Certified correlations of a spin-(½, 1) Heisenberg strip with two sites, one square and four pentagons per cell

Each cell n ∈ ℤ has spins aₙ and bₙ of lengths ½ and 1 (ħ = 1), and

H = Σₙ [aₙ·aₙ₊₁ + aₙ·bₙ₊₁ + bₙ·aₙ₊₂ + bₙ·bₙ₊₂].

Bound the mean of O = bₙ·bₙ₊₁, averaged over n, in every ground state, and then other correlations.

Bounds, including those on probabilities, are rounded outwards (lower ones down, upper ones up). Widths and probabilities come from the printed bounds.

The spectrum of O runs from −2 to 1. A matrix-product state of bond dimension χ = 48 has energy at most U = −2.3827 per cell. A ground state of H is a trial state for H + tΣₙO, so if that operator's energy is at least L(t), then t⟨O⟩ ≥ L(t) − U.

For t = 2, that operator is the sum of the translates of

K = 0.5 a₂·a₃ + 0.5 a₃·a₄ + 0.52 a₂·b₃ + 0.48 a₃·b₄ + 0.48 b₁·a₃ + 0.52 b₂·a₄ + 0.5 b₁·b₃ + 0.5 b₂·b₄ + 0.54 b₁·b₂ + 0.92 b₂·b₃ + 0.54 b₃·b₄.

The lowest sectors of K begin at −3.871 for total spin ½, −3.839 for 3/2 and −2.895 for 5/2. So ⟨O⟩ ≥ (−3.871 + 2.3827)/2 ≥ −0.745.

For t = −2, take

K = 0.5 a₂·a₃ + 0.5 a₃·a₄ + 0.1 a₂·b₃ + 0.9 a₃·b₄ + 0.9 b₁·a₃ + 0.1 b₂·a₄ + 0.5 b₁·b₃ + 0.5 b₂·b₄ − 0.6 b₁·b₂ − 0.8 b₂·b₃ − 0.6 b₃·b₄.

The lowest sectors of K begin at −3.1524 for total spin ½, −2.892 for 3/2 and −2.812 for 5/2. So ⟨O⟩ ≤ (−3.153 + 2.3827)/(−2) ≤ 0.386.

Averaged over translations, any state's density matrix on the consecutive sites a₁, b₁, a₂, b₂, a₃, b₃, a₄, b₄, a₅ (written a₁…a₅) has equal marginals on its first and last seven spins. Minimizing the energy over all such matrices, at round values of t picked with hindsight from the optimization below, gives:

t | L(t) | ⟨O⟩
−5 | −5.070 | ≤ 0.538
−2 | −2.652 | ≤ 0.135
−1 | −2.663 | ≤ 0.281
0.5 | −2.780 | ≥ −0.795
1 | −2.932 | ≥ −0.550
2 | −3.592 | ≥ −0.605

With t optimized for each side, and shown rounded, the interval closes as follows. Each row rests on separate certificates, which are not printed. Widths are fractions of the operator's spectral range.

best cluster tried of each length, by L(0) | L(0) | best t (lower, upper) | ⟨O⟩ | width | time
b₁…b₃ | −3.144 | 1.264, −2.0 | −1.017 to 0.184 | 40% | 0.07 s
a₁…b₃ | −3.077 | 1.8, −2.024 | −0.881 to 0.183 | 35% | 0.1 s
b₁…b₄ | −2.870 | 1.6257, −2.4077 | −0.653 to 0.137 | 26% | 0.2 s
a₁…b₄ | −2.788 | 1.4148, −2.447 | −0.588 to 0.126 | 24% | 0.5 s
a₁…a₅ | −2.717 | 1.197, −2.38 | −0.540 to 0.116 | 22% | 3 s

Without any U, a₁…a₅ allows −1.501 to 1; with U = −1.707 (χ = 1), −0.940 to 0.394; with U = −1.935 (χ = 2), −0.828 to 0.301; with U = −2.153 (χ = 4), −0.704 to 0.211; with U = −2.23 (χ = 8), −0.654 to 0.179.

The same method bounds other means. The last two columns, from the density matrix that gives L(0) and from the trial state, are uncertified.

operator | spectral range | proved on a₁…a₅ | width | at L(0) | trial state
aₙ·aₙ₊₁ | 1 | −0.468 to 0.093 | 56% | −0.155 | −0.106
aₙ·bₙ₊₁ | 1.5 | −0.955 to 0.096 | 70% | −0.496 | −0.594
bₙ·bₙ₊₂ | 3 | −2 to −0.809 | 40% | −1.570 | −1.089
aₙ·bₙ | 1.5 | −0.160 to 0.493 | 44% | 0.253 | 0.282
bₙ·bₙ₊₁ | 3 | −0.540 to 0.116 | 22% | −0.094 | −0.203
aₙ·aₙ₊₂ | 1 | −0.481 to 0.25 | 73% | −0.148 | −0.185
aₙ·bₙ₊₂ | 1.5 | −0.726 to 0.307 | 69% | −0.168 | −0.061
aₙ·aₙ₊₃ | 1 | −0.563 to 0.25 | 81% | 0.105 | 0.145
bₙ·bₙ₊₃ | 3 | −0.472 to 0.971 | 48% | 0.259 | 0.502

These averages over n have consequences. The spins aₙ and bₙ₊₁ add up to ½ with mean probability 26.9 to 97.0%. The signs of ⟨aₙ·aₙ₊₁⟩, ⟨aₙ·bₙ₊₁⟩, ⟨aₙ·bₙ⟩, ⟨bₙ·bₙ₊₁⟩, ⟨aₙ·aₙ₊₂⟩, ⟨aₙ·bₙ₊₂⟩, ⟨aₙ·aₙ₊₃⟩ and ⟨bₙ·bₙ₊₃⟩ stay open.